A one-dimensional mixture of two Bose gases and two Fermi gases with contact repulsion

Spinless particles fill an infinite line, with ħ = 1, total density 1 and pair potentials λc δ(x − x′). We bound the ground-state energy per particle, E, at λ = 0.02, 0.1, 1 and 5.

Species | Density | Mass | c with A | c with B | c with C | c with D
A (boson) | 0.1 | 1 | 5 | 2 | 3 | 0
B (boson) | 0.4 | 1 | 2 | 2 | 1 | 2
C (fermion) | 0.1 | 4 | 3 | 1 | – | 1
D (fermion) | 0.4 | 1 | 0 | 2 | 1 | –

Bounds on E and e(γ) are rounded outwards (lower ones down, upper ones up). Gaps come from the printed numbers.

A Lieb–Liniger gas of density n, inverse mass μ and coupling g has the energy density μn³e(γ)/2, with γ = g/(μn). Here e rises from γ at weak coupling to π²/3, and is enclosed from its integral equation, at the unrounded γ. The lowest state of any symmetry is bosonic, so this is a lower bound for any set of species that share μ and g. Split H into such pieces, where the μ's of those that hold a species add to at most its 1/mass, and the g's of those that hold a pair to at most its λc. The pieces' energies add to a lower bound. Like fermions never meet, so their coupling counts as ∞.

λ | Piece | n | μ | g | γ | e(γ) ≥ | Energy
0.02 | BCD | 0.9 | 0.013 | 0.02 | 1.71 | 0.9447 | 0.00448
0.02 | AB | 0.5 | 0.76 | 0.02 | 0.0526 | 0.04768 | 0.00226
0.02 | AC | 0.2 | 0.12 | 0.06 | 2.50 | 1.211 | 0.00058
0.02 | A | 0.1 | 0.12 | 0.02 | 1.67 | 0.9283 | 0.00006
0.02 | C | 0.1 | 0.117 | ∞ | ∞ | 3.289 | 0.00019
0.02 | D | 0.4 | 0.987 | ∞ | ∞ | 3.289 | 0.10388
So E ≥ 0.1114. Unused coupling: AB 0.02, BD 0.02.
0.1 | BCD | 0.9 | 0.063 | 0.1 | 1.76 | 0.9651 | 0.02216
0.1 | AB | 0.5 | 0.13 | 0.0049 | 0.0754 | 0.06696 | 0.00054
0.1 | AC | 0.2 | 0.187 | 0.3 | 8.02 | 2.148 | 0.00161
0.1 | BD | 0.8 | 0.051 | 0.0951 | 2.33 | 1.159 | 0.01513
0.1 | A | 0.1 | 0.683 | 0.1951 | 2.86 | 1.313 | 0.00045
0.1 | D | 0.4 | 0.886 | ∞ | ∞ | 3.289 | 0.09325
So E ≥ 0.1331. Unused coupling: AB 0.1951, BD 0.0049.
1 | BCD | 0.9 | 0.25 | 0.69 | 3.07 | 1.369 | 0.1248
1 | BD | 0.8 | 0.71 | 1.31 | 2.31 | 1.151 | 0.2092
1 | A | 0.1 | 1 | 5 | 50.0 | 3.042 | 0.0015
1 | D | 0.4 | 0.04 | ∞ | ∞ | 3.289 | 0.0042
So E ≥ 0.339. Unused coupling: AB 2, AC 3, BC 0.31, CD 0.31.
5 | BCD | 0.9 | 0.25 | 3.1 | 13.8 | 2.521 | 0.2297
5 | BD | 0.8 | 0.75 | 6.89 | 11.5 | 2.405 | 0.4618
5 | A | 0.1 | 1 | 25 | 250 | 3.237 | 0.0016
So E ≥ 0.693. Unused coupling: AB 10, AC 15, BB 0.01, BC 1.9, BD 0.01, CD 1.9.

From above, a group of species shares one Lieb–Liniger wavefunction, with μ averaged over its particles and g over its pairs. Groups that overlap are independent, and add the mean field λc n n′ for each two of their species. Separate domains divide the line; n is then the density inside one, and its energy is weighted by its share.

λ | Group | Domain (share) | n | μ | g | γ | e(γ) ≤ | Energy
0.02 | AB | 1 (1) | 0.5 | 1 | 0.0424 | 0.0848 | 0.07479 | 0.00467
0.02 | C | 1 (1) | 0.1 | 0.25 | ∞ | ∞ | 3.290 | 0.00041
0.02 | D | 1 (1) | 0.4 | 1 | ∞ | ∞ | 3.290 | 0.10528
Mean field adds 0.00860, so E ≤ 0.1190.
0.1 | AB | 1 (1) | 0.5 | 1 | 0.212 | 0.424 | 0.3184 | 0.01990
0.1 | C | 1 (1) | 0.1 | 0.25 | ∞ | ∞ | 3.290 | 0.00041
0.1 | D | 1 (1) | 0.4 | 1 | ∞ | ∞ | 3.290 | 0.10528
Mean field adds 0.04300, so E ≤ 0.1686.
1 | AC | 1 (0.65) | 4/13 | 0.625 | ∞ | ∞ | 3.290 | 0.0195
1 | D | 1 (0.65) | 8/13 | 1 | ∞ | ∞ | 3.290 | 0.2492
1 | B | 2 (0.35) | 8/7 | 1 | 2 | 1.75 | 0.9602 | 0.2508
Mean field adds 0.0615, so E ≤ 0.581.
5 | A | 1 (0.5) | 0.2 | 1 | 25 | 125 | 3.188 | 0.0064
5 | D | 1 (0.5) | 0.8 | 1 | ∞ | ∞ | 3.290 | 0.4211
5 | B | 2 (0.42) | 20/21 | 1 | 10 | 10.5 | 2.345 | 0.4254
5 | C | 3 (0.08) | 1.25 | 0.25 | ∞ | ∞ | 3.290 | 0.0643
So E ≤ 0.918.

Method | λ = 0.02 | λ = 0.1 | λ = 1 | λ = 5
E ≥, pieces of one species (0.03 s per λ) | 0.1087 | 0.1182 | 0.163 | 0.197
E ≥, pieces of up to two species (0.09 s) | 0.1106 | 0.1289 | 0.317 | 0.634
E ≥, pieces of up to three species (0.1 s) | 0.1114 | 0.1331 | 0.339 | 0.693
E ≥, pieces of up to four species (0.1 s) | 0.1114 | 0.1331 | 0.339 | 0.693
E ≤, all independent | 0.1190 | 0.1693 | 0.674 | 2.748
E ≤, one group | 1.5216 | 1.5216 | 1.522 | 1.522
E ≤, all apart | 0.2601 | 0.3893 | 0.848 | 1.249
E ≤, best grouping | 0.1190 | 0.1686 | 0.581 | 0.918
best gap/upper bound | 6.4% | 21% | 42% | 25%